A dilute three-dimensional Bose gas with a hard core and three repulsive steps

Spinless bosons fill space, with ħ = mass = 1 and a pair potential v(r) that is infinite for r < 0.2, 4 up to r = 0.4, 2.25 up to r = 0.8, 1 up to r = 1 and 0 beyond. We bound the ground-state energy per particle, e, in the thermodynamic limit, at the densities n = 0.0001, n = 5×10⁻⁷, n = 2×10⁻¹² and n = 5×10⁻¹⁵.

Bounds on e are rounded outwards (lower ones down, upper ones up), and the gaps between them come from the printed numbers. Each k² is rounded down.

Solve ∇²f = vf outwards, with sinh(κr)/r and cosh(κr)/r, κ = √v: κ = 2 gives f′/f = 2.764 at r = 0.4, κ = 1.5 gives f′/f = 0.8541 at r = 0.8 and κ = 1 gives f′/f = 0.6261 at r = 1. Matching 1 − a/r gives the scattering length a = 0.6261/1.6261 = 0.3850. Energies marked * are in units of the dilute limit, 2πna.

Dyson's lemma. If −∇²f + vf = k²f has f > 0 and f′ ≥ 0 up to R, then integrating along rays in the other particles' Voronoi cells gives H ≥ k²X/2, where X counts the particles with a neighbour within R. The others form a packing, so their share is at most √2/(nR³) (Hales), and e ≥ k²(1 − share)/2.

From above, take such an f with f′(b) just above 0, scaled to 1 from b on. Its product over pairs has e = (n/2)∫g(v − ½∇²ln f) (Jackson–Feenberg). The bracket is nonnegative, and as f ≤ 1 the pair distribution obeys g ≤ f²/(1 − h)², with h = n∫(1 − f²). So e ≤ e₂/(1 − h)², where e₂ = (n/2)∫(f′² + vf²).

Quantity | n = 0.0001 | n = 5×10⁻⁷ | n = 2×10⁻¹² | n = 5×10⁻¹⁵
na³ | 5.71×10⁻⁶ | 2.85×10⁻⁸ | 1.14×10⁻¹³ | 2.85×10⁻¹⁶
R | 30 | 180 | 12000 | 88000
k² | 0.0000437 | 1.98×10⁻⁷ | 6.68×10⁻¹³ | 1.69×10⁻¹⁵
packed share | 0.5238 | 0.485 | 0.4092 | 0.415
e* ≥ | 0.0430 | 0.0421 | 0.0407 | 0.0408
b | 10 | 60 | 4000 | 30000
h | 0.00991 | 0.00175 | 0.0000310 | 4.36×10⁻⁶
e₂* | 1.0480 | 1.00775 | 1.0001 | 1.0000
e* ≤ | 1.0691 | 1.0113 | 1.0002 | 1.0001

Cells (Lieb–Yngvason). In Neumann cells of side ℓ, keep a share η of the kinetic energy, with gap Δ = ηπ²/(2ℓ²), and turn the rest into UX, with U = (1 − η)k²/2. In the constant state |0⟩ of p particles, let q be the chance that a pair is within R, and q₀ ≤ 1 its value without walls. Then ⟨X⟩ ≥ x = p(q/q₀)(1 − (1 − q₀)^(p−1)), and counting pairs gives ⟨X²⟩/⟨X⟩ ≤ w = min(p, p(p − 1)q[2 + (p − 2)(4q₀ + (p − 3)q)]/x). Since X ≥ X|0⟩⟨0|X/⟨X⟩, the cell's energy Eₚ is at least the smaller root of E² − (Δ + Uw)E + ΔUx, and E₁ = 0. If Eₚ ≥ μp − c up to a p at which Eₚ ≥ μp, superadditivity extends that to all p, and e ≥ μ − c/(nℓ³). The tables show a few p, and their x, w and Eₚ* use unrounded inputs.

n = 0.0001: ℓ = 27, R = 12, k² = 0.000708 and η = 0.26 give Δ* = 7.28, U* = 1.08 and q = 0.2103. Take μ* = 0.3460.
p | 2 | 4 | 6
x | 0.4207 | 1.710 | 3.085
w | 2.000 | 4.000 | 6.000
Eₚ* | 0.3651 | 1.308 | 2.078
Eₚ* − μ*p | −0.3269 | −0.076 | 0.002
The worst of all p ≤ 6 is p = 1, so e* ≥ 0.3460 − 0.346/1.9683, which certifies 0.170.

n = 5×10⁻⁷: ℓ = 200, R = 52, k² = 0.00000832 and η = 0.26 give Δ* = 26.5, U* = 2.55 and q = 0.05394. Take μ* = 0.5820.
p | 2 | 4 | 11 | 17
x | 0.1079 | 0.6008 | 4.308 | 8.791
w | 2.000 | 2.906 | 11.00 | 17.00
Eₚ* | 0.2320 | 1.241 | 5.991 | 9.908
Eₚ* − μ*p | −0.932 | −1.087 | −0.411 | 0.014
The worst of all p ≤ 17 is p = 4, so e* ≥ 0.5820 − 1.087/4, which certifies 0.310.

n = 2×10⁻¹²: ℓ = 22000, R = 2200, k² = 1.08×10⁻¹⁰ and η = 0.11 give Δ* = 232, U* = 9.93 and q = 0.003733. Take μ* = 1.300.
p | 2 | 10 | 21 | 44 | 66
x | 0.007467 | 0.3304 | 1.507 | 6.476 | 14.05
w | 2.000 | 2.383 | 3.740 | 9.961 | 20.67
Eₚ* | 0.06833 | 3.014 | 13.59 | 53.85 | 94.37
Eₚ* − μ*p | −2.53167 | −9.986 | −13.71 | −3.35 | 8.57
The worst of all p ≤ 66 is p = 21, so e* ≥ 1.300 − 13.71/21.296, which certifies 0.656.

n = 5×10⁻¹⁵: ℓ = 200000, R = 14000, k² = 4.2×10⁻¹³ and η = 0.062 give Δ* = 632, U* = 16.3 and q = 0.001326. Take μ* = 1.5211.
p | 2 | 20 | 40 | 94 | 148
x | 0.002653 | 0.4975 | 2.014 | 10.86 | 26.03
w | 2.000 | 2.542 | 4.196 | 14.55 | 34.27
Eₚ* | 0.041082 | 7.6918 | 30.959 | 156.99 | 301.48
Eₚ* − μ*p | −3.001118 | −22.7302 | −29.885 | 14.0066 | 76.3572
The worst of all p ≤ 148 is p = 40, so e* ≥ 1.5211 − 29.885/40, which certifies 0.773.

Result | n = 0.0001 | n = 5×10⁻⁷ | n = 2×10⁻¹² | n = 5×10⁻¹⁵
e* ≥, cells reoptimized for Temple's Ux(Δ − Uw)/(Δ − Ux) | 0.159 | 0.272 | 0.648 | 0.771
best gap/upper bound | 84% | 69% | 34% | 23%